Certifying the spin gap of a sawtooth ring of 6 triangles in the attractive Hubbard model

The 12 sites have one orbital each, and the 18 bonds are 1–2–3–4–5–6, 1–6, 1–7, 1–8, 2–7, 2–9, 3–9, 3–10, 4–10, 4–11, 5–11, 5–12, 6–8 and 6–12. The Hamiltonian is H = −t Σ hᵢⱼ + U Σ nᵢ↑nᵢ↓, where hᵢⱼ = Σσ (c†ᵢσ cⱼσ + h.c.) hops along a bond. Here t = −1 and U = −2, so energies are in units of |t|.

For 12 electrons in this finite lattice model, E(S) is the lowest energy with total spin S. Which spin lies lowest, and by how much?

Bounds are rounded outwards (lower ones down, upper ones up). Gaps and percentages come from the rounded numbers.

The one-electron levels are −2, −1.618 (twice), −1.303 (twice), −1.236, 0, 0.618 (twice), 2.303 (twice) and 3.236, so 12 free electrons close a shell below a gap of 1.236. Site by site, the frontier orbitals are (0.21, 0.21, 0.21, 0.21, 0.21, 0.21, −0.35, −0.35, −0.35, −0.35, −0.35, −0.35) at −1.236 and (0, 0, 0, 0, 0, 0, 0.41, −0.41, −0.41, 0.41, −0.41, 0.41) at 0. Lieb's theorem for attraction gives a singlet ground state, but not the size of the gap. The table has the first four of the seven possible spins.

S | multiplets | free electrons | E(S) ≤ (Lanczos vector)
0 | 226,512 | −18.16 | −25.031
1 | 382,239 | −16.92 | −23.437
2 | 196,625 | −15.00 | −20.822
3 | 44,044 | −13.08 | −17.635

The trial states suggest Δ = E(1) − E(0) ≈ 1.594, but a positive lower bound on Δ needs a lower bound on E(1) above −25.031. We minimize ⟨H⟩ over moments for which ⟨A†B⟩ is a positive semidefinite matrix, and verify the dual solution in interval arithmetic. The sector enters as ⟨A†Z⟩ = 0 for Z = Σnᵢ − 12 and the total Sᶻ − S and S⁺, which annihilate a multiplet's top state. Moments are averaged over the 12 permutations of the sites that preserve H. Rung 0 draws A and B from 1, cᵢσ, nᵢ, nᵢ↑nᵢ↓, cᵢ↑cᵢ↓ and the spins Sᵢ, and each later rung adds a family, all together with adjoints, spin-rotated images and i ↔ j.

rung | added | moments | seconds | E(0) ≥ | E(1) ≥ | Δ ≥ | Δ ≤
0 | – | 61 and 105 | 0.1 | −30.156 | −26.920 | −1.889 | 6.719
1 | nᵢ↓cᵢ↑ on the 12 sites | 82 and 147 | 0.1 | −25.499 | −24.254 | 0.777 | 2.062
2 | c†ⱼ↓cᵢ↑cᵢ↓ on the 18 bonds | 199 and 378 | 0.5 | −25.401 | −24.102 | 0.929 | 1.964
3 | nᵢcⱼ↑ on the 18 bonds | 386 and 749 | 1.5 | −25.156 | −23.763 | 1.268 | 1.719
4 | c†c and cc on all 66 pairs (the D, Q and G conditions) | 850 and 2010 | 37 | −25.114 | −23.608 | 1.423 | 1.677
5 | c†ₖ↓cᵢ↑cᵢ↓ on the 24 pairs i, k two bonds apart | 1177 and 2663 | 64 | −25.072 | −23.574 | 1.457 | 1.635
6 | nᵢcₖ↑ on the 24 pairs i, k two bonds apart | 1567 and 3437 | 94 | −25.064 | −23.558 | 1.473 | 1.627
7 | Sᶻᵢcⱼ↑ + S⁻ᵢcⱼ↓ on the 18 bonds | 1987 and 4307 | 94 | −25.056 | −23.532 | 1.499 | 1.619

Rung 1 is the first to prove Δ > 0, and the last bracket is 7.5% as wide as the expected gap. For the other spins, rung 0 without the condition on S⁺ gives E(S) ≥ −22.999 for all S ≥ 2. So the ground state is a singlet, and these bounds put every other spin at least 1.499 higher. The differences of each rung's two lower bounds, 1.245, 1.299, 1.393, 1.506, 1.498, 1.506 and 1.524 from rung 1 on, are only estimates. At rung 4, a rotation-invariant mixture with only ⟨S²⟩ ≥ 2 has 850 moments and gives E(1) ≥ −24.619, a loss of 1.011. Keeping Sᶻ = 1 but dropping the condition on S⁺ gives −23.609, a loss of 0.001.

Some uncertified moments at rung 7, beside the symmetry-averaged trial states', are:

moment | S = 0, optimum | S = 0, trial | S = 1, optimum | S = 1, trial
⟨Sᶻ₁⟩ | 0.000 | 0.000 | 0.054 | 0.052
⟨Sᶻ₇⟩ | 0.000 | 0.000 | 0.112 | 0.115
⟨h₁₂⟩ | −0.706 | −0.704 | −0.799 | −0.800
⟨h₁₇⟩ | −1.094 | −1.099 | −0.947 | −0.955
electrons per orbital at −1.618 | 1.961 | 1.962 | 1.954 | 1.961
electrons per orbital at −1.303 | 1.924 | 1.931 | 1.860 | 1.896
electrons per orbital at −1.236 | 1.912 | 1.919 | 1.161 | 1.106
electrons per orbital at 0.000 | 0.107 | 0.087 | 0.880 | 0.889

For other values of U the first rungs give these lower bounds on Δ.

U | E(0) ≤ | E(1) ≤ | difference | rung 1 | rung 2 | rung 3 | rung 4
−8 | −53.409 | −48.683 | 4.726 | 2.371 | 2.870 | 3.577 | 3.671
1 | −15.267 | −14.198 | 1.069 | 0.716 | 0.778 | 0.882 | 1.019
2 | −12.724 | −11.825 | 0.899 | −0.007 | 0.071 | 0.349 | 0.662
4 | −8.611 | −8.033 | 0.578 | −1.379 | −1.280 | −0.727 | −0.322
8 | −4.397 | −4.247 | 0.150 | −2.317 | −2.217 | −1.489 | −1.204
16 | −2.231 | −2.166 | 0.065 | −1.617 | −1.568 | −0.998 | −0.845